Building Bazley's bound for ¹A₁, ³A₁ and ³B₂ in LiHe₂⁵⁺ (isosceles triangle with apex angle 90°, R = 2 bohr)

Two electrons move in the continuum around fixed nuclei: He(1) and He(2) are each a distance R from Li, at an angle of 90°, where R = 2. In atomic units Ĥ = h₁ + h₂ + 1/r₁₂, with h = −∇²/2 − 2/r_He(1) − 3/r_Li − 2/r_He(2). Energies omit the nuclear repulsion, 2·6/2 + 4/2.828 ≈ 7.414. The point group is C2v, with He(1) at (0, 1.41, −0.61), Li at (0, 0, 0.81) and He(2) at (0, −1.41, −0.61). In each of the sectors ¹A₁ (totally symmetric), ³A₁ and ³B₂ (transforming like y), the levels are E₀ ≤ E₁ ≤ …, with each multiplet counted once. Which configurations carry the lower bound on E₀?

Bounds are rounded outwards (lower ones down, upper ones up). Gaps and percentages come from the printed numbers.

The states of h below −1.15 are counted by the eigenvalues above 1 of its Birman–Schwinger kernel. Expanding that in 1950 Sturmians, with a bound on the rest, shows that eigenvalue number 29 is at most 0.977, so there are only 28: 12×a₁ + 7×b₂ + 6×b₁ + 3×a₂. Gaussian orbitals |i⟩ approximate those, and 4×a₁ + 2×b₁ + 3×b₂ + a₂ more, marked °, allow for correlation. Bounds on their residuals prove h ≥ Σ eᵢ|i⟩⟨i| − 1.15(1 − P), where P projects on all 38. These are the main ones used below, with their radius about the centre of charge, their mean inverse distance from each kind of centre (which shows where they sit) and their e:

orbital | √⟨r²⟩ | ⟨1/r_He(1)⟩ | ⟨1/r_Li⟩ | e
1a₁ | 0.964 | 0.51 | 2.98 | −6.525
2a₁ | 1.54 | 1.12 | 0.65 | −4.318
1b₂ | 1.62 | 1.19 | 0.56 | −4.221
3a₁ | 1.6 | 0.71 | 0.78 | −2.860
2b₂ | 1.7 | 0.61 | 0.85 | −2.762
4a₁ | 2.0 | 0.50 | 0.88 | −2.548
5a₁ | 2.1 | 0.53 | 0.57 | −2.361
6a₁ | 2.7 | 0.44 | 0.48 | −1.974
3b₂ | 2.8 | 0.48 | 0.43 | −1.964
9a₁ | 3.3 | 0.37 | 0.43 | −1.419
10a₁ | 3.7 | 0.33 | 0.39 | −1.378
7b₂ | 4.5 | 0.31 | 0.30 | −1.190
8b₂° | 2.2 | 0.96 | 0.78 | −0.831
16a₁° | 2.2 | 0.49 | 2.62 | −0.337

Without repulsion a configuration has its bare energy, the sum of its e. A state with an electron outside P is only known to lie above −6.525 − 1.15 = −7.675, a ceiling on every bound from these orbitals. Bazley's projection restores part of the repulsion: by Cauchy–Schwarz, 1/r₁₂ is at least the operator that is (Q r₁₂ Q)⁻¹ on a set Q of configurations and 0 elsewhere, so that replacement lowers every level. A bound is set either by an eigenvalue of the matrix inside Q or by something left outside. Q starts from the lowest configuration. Each later step adds the lowest one outside if that holds the bound down, and otherwise the one that gains most at that step. The first few give a certificate: with their bare energies D on a diagonal and a rounded matrix M ≥ Q r₁₂ Q, completing squares in D + M⁻¹ − x leaves as many negative ones as there are eigenvalues below x. That is done with the exact M⁻¹ and shown rounded, without terms under 0.0005, and rounding M and x can leave it a little below the table's row for the same configurations. The conclusions use each table's last row, and not these short certificates.

¹A₁ has 16·17/2 (a₁⊗a₁) + 10·11/2 (b₂⊗b₂) + 8·9/2 (b₁⊗b₁) + 4·5/2 (a₂⊗a₂) = 237 configurations. From above, 256 correlated Gaussians give −11.3545, which leaves 1.6955 to recover from bare (1a₁)².

added to Q | its bare energy | bound set by | E₀ ≥ | recovered
(1a₁)² | −6.525 − 6.525 = −13.050 | Q's matrix | −11.700 | 79.6%
1a₁ 4a₁ | −6.525 − 2.548 = −9.073 | Q's matrix | −11.667 | 81.6%
1a₁ 16a₁° | −6.525 − 0.337 = −6.862 | Q's matrix | −11.639 | 83.2%
1a₁ 2a₁ | −6.525 − 4.318 = −10.843 | Q's matrix | −11.615 | 84.6%
1a₁ 10a₁ | −6.525 − 1.378 = −7.903 | Q's matrix | −11.604 | 85.3%
1a₁ 9a₁ | −6.525 − 1.419 = −7.944 | Q's matrix | −11.595 | 85.8%
1a₁ 6a₁ | −6.525 − 1.974 = −8.499 | Q's matrix | −11.588 | 86.2%
all 237 |  | Q's matrix | −11.499 | 91.5%

For the first three, with x = −11.641:

rows of M | rows of M⁻¹, to four decimals | diagonal of D + M⁻¹ − x
0.741  −0.197  −0.132 | 1.4238  0.1784  0.1506 | 0.0148
−0.197  1.821  −0.295 | 0.1784  0.5885  0.1234 | 3.1565
−0.132  −0.295  1.597 | 0.1506  0.1234  0.6614 | 5.4404

The quadratic form is about 5.440(v₃ + 0.028v₁ + 0.023v₂)² + 3.154(v₂ + 0.055v₁)² + 0.0009v₁². Outside Q nothing is below 1a₁ 2a₁ at −10.843, so E₀ ≥ −11.641, against the table's −11.639.

³A₁ has 16·15/2 (a₁⊗a₁) + 10·9/2 (b₂⊗b₂) + 8·7/2 (b₁⊗b₁) + 4·3/2 (a₂⊗a₂) = 199 configurations. From above, 256 correlated Gaussians give −10.2783, which leaves 0.5647 to recover from bare 1a₁ 2a₁.

added to Q | its bare energy | bound set by | E₀ ≥ | recovered
1a₁ 2a₁ | −6.525 − 4.318 = −10.843 | Q's matrix | −10.331 | 90.7%
1a₁ 3a₁ | −6.525 − 2.860 = −9.385 | Q's matrix | −10.325 | 91.7%
1a₁ 5a₁ | −6.525 − 2.361 = −8.886 | Q's matrix | −10.320 | 92.6%
1a₁ 4a₁ | −6.525 − 2.548 = −9.073 | Q's matrix | −10.317 | 93.1%
2a₁ 3a₁ | −4.318 − 2.860 = −7.178 | Q's matrix | −10.315 | 93.5%
1b₂ 2b₂ | −4.221 − 2.762 = −6.983 | Q's matrix | −10.313 | 93.9%
1a₁ 6a₁ | −6.525 − 1.974 = −8.499 | Q's matrix | −10.311 | 94.2%
all 199 |  | Q's matrix | −10.298 | 96.5%

For the first three, with x = −10.321:

rows of M | rows of M⁻¹, to four decimals | diagonal of D + M⁻¹ − x
1.952  −0.256  −0.210 | 0.5295  0.0844  0.0569 | 0.0075
−0.256  1.758  −0.226 | 0.0844  0.5896  0.0660 | 1.5256
−0.210  −0.226  2.288 | 0.0569  0.0660  0.4488 | 1.8838

The quadratic form is about 1.884(v₃ + 0.030v₁ + 0.035v₂)² + 1.523(v₂ + 0.054v₁)² + 0.0013v₁². Outside Q nothing is below 1a₁ 4a₁ at −9.073, so E₀ ≥ −10.321, against the table's −10.320.

³B₂ has 16·10 (a₁⊗b₂) + 8·4 (b₁⊗a₂) = 192 configurations. From above, 256 correlated Gaussians give −10.1971, which leaves 0.5489 to recover from bare 1a₁ 1b₂.

added to Q | its bare energy | bound set by | E₀ ≥ | recovered
1a₁ 1b₂ | −6.525 − 4.221 = −10.746 | Q's matrix | −10.247 | 90.9%
1a₁ 2b₂ | −6.525 − 2.762 = −9.287 | Q's matrix | −10.240 | 92.2%
1a₁ 3b₂ | −6.525 − 1.964 = −8.489 | Q's matrix | −10.234 | 93.3%
2a₁ 2b₂ | −4.318 − 2.762 = −7.080 | Q's matrix | −10.231 | 93.8%
1b₂ 3a₁ | −4.221 − 2.860 = −7.081 | Q's matrix | −10.228 | 94.4%
1a₁ 7b₂ | −6.525 − 1.190 = −7.715 | Q's matrix | −10.227 | 94.6%
1a₁ 8b₂° | −6.525 − 0.831 = −7.356 | Q's matrix | −10.226 | 94.7%
all 192 |  | Q's matrix | −10.217 | 96.4%

For the first three, with x = −10.235:

rows of M | rows of M⁻¹, to four decimals | diagonal of D + M⁻¹ − x
2.002  −0.266  −0.267 | 0.5176  0.0852  0.0510 | 0.0066
−0.266  1.649  −0.055 | 0.0852  0.6208  0.0203 | 1.5688
−0.267  −0.055  2.801 | 0.0510  0.0203  0.3623 | 2.1083

The quadratic form is about 2.108(v₃ + 0.024v₁ + 0.010v₂)² + 1.569(v₂ + 0.054v₁)² + 0.0008v₁². Outside Q nothing is below 2a₁ 1b₂ at −8.539, so E₀ ≥ −10.235, against the table's −10.234.

Taking out of the full Q every configuration with an orbital of one symmetry lowers the bounds by:

orbitals | ¹A₁ | ³A₁ | ³B₂
a₁ | 1.551 (to bare (1a₁)²) | 0.545 (to bare 1a₁ 2a₁) | 0.529 (to bare 1a₁ 1b₂)
b₂ | 0.018 | 0.005 | 0.529 (to bare 1a₁ 1b₂)
b₁ | 0.017 | 0.001 | under 0.001
a₂ | under 0.001 | under 0.001 | under 0.001

The full bounds took 30 s. In the vector that attains each (uncertified), the slack comes from the projected repulsion and from replacing h by e. Those two parts reach from the unrounded bound up to that vector's own true energy, and so need not add up to the gap to the Gaussians' upper bound. That gap is also given relative to the ionization energy (the ion's ground energy, from a separate trial function, less this level's upper bound: −6.517 + 11.354 = 4.837 for ¹A₁, −6.517 + 10.278 = 3.761 for ³A₁, −6.517 + 10.197 = 3.680 for ³B₂).

sector | leading weights | true − projected repulsion | ⟨h₁ + h₂⟩ − bare | gap
¹A₁ | (1a₁)² 0.967, 1a₁ 2a₁ 0.021, 1a₁ 4a₁ 0.0067 | 1.5913 − 1.4474 = 0.1439 | 0.0211 | 0.1445 (3.0%)
³A₁ | 1a₁ 2a₁ 0.993, 1a₁ 3a₁ 0.0034, 1a₁ 5a₁ 0.0010 | 0.5400 − 0.5339 = 0.0061 | 0.0137 | 0.0197 (0.52%)
³B₂ | 1a₁ 1b₂ 0.995, 1a₁ 2b₂ 0.0034, 1a₁ 3b₂ 0.00083 | 0.5260 − 0.5202 = 0.0058 | 0.0141 | 0.0199 (0.54%)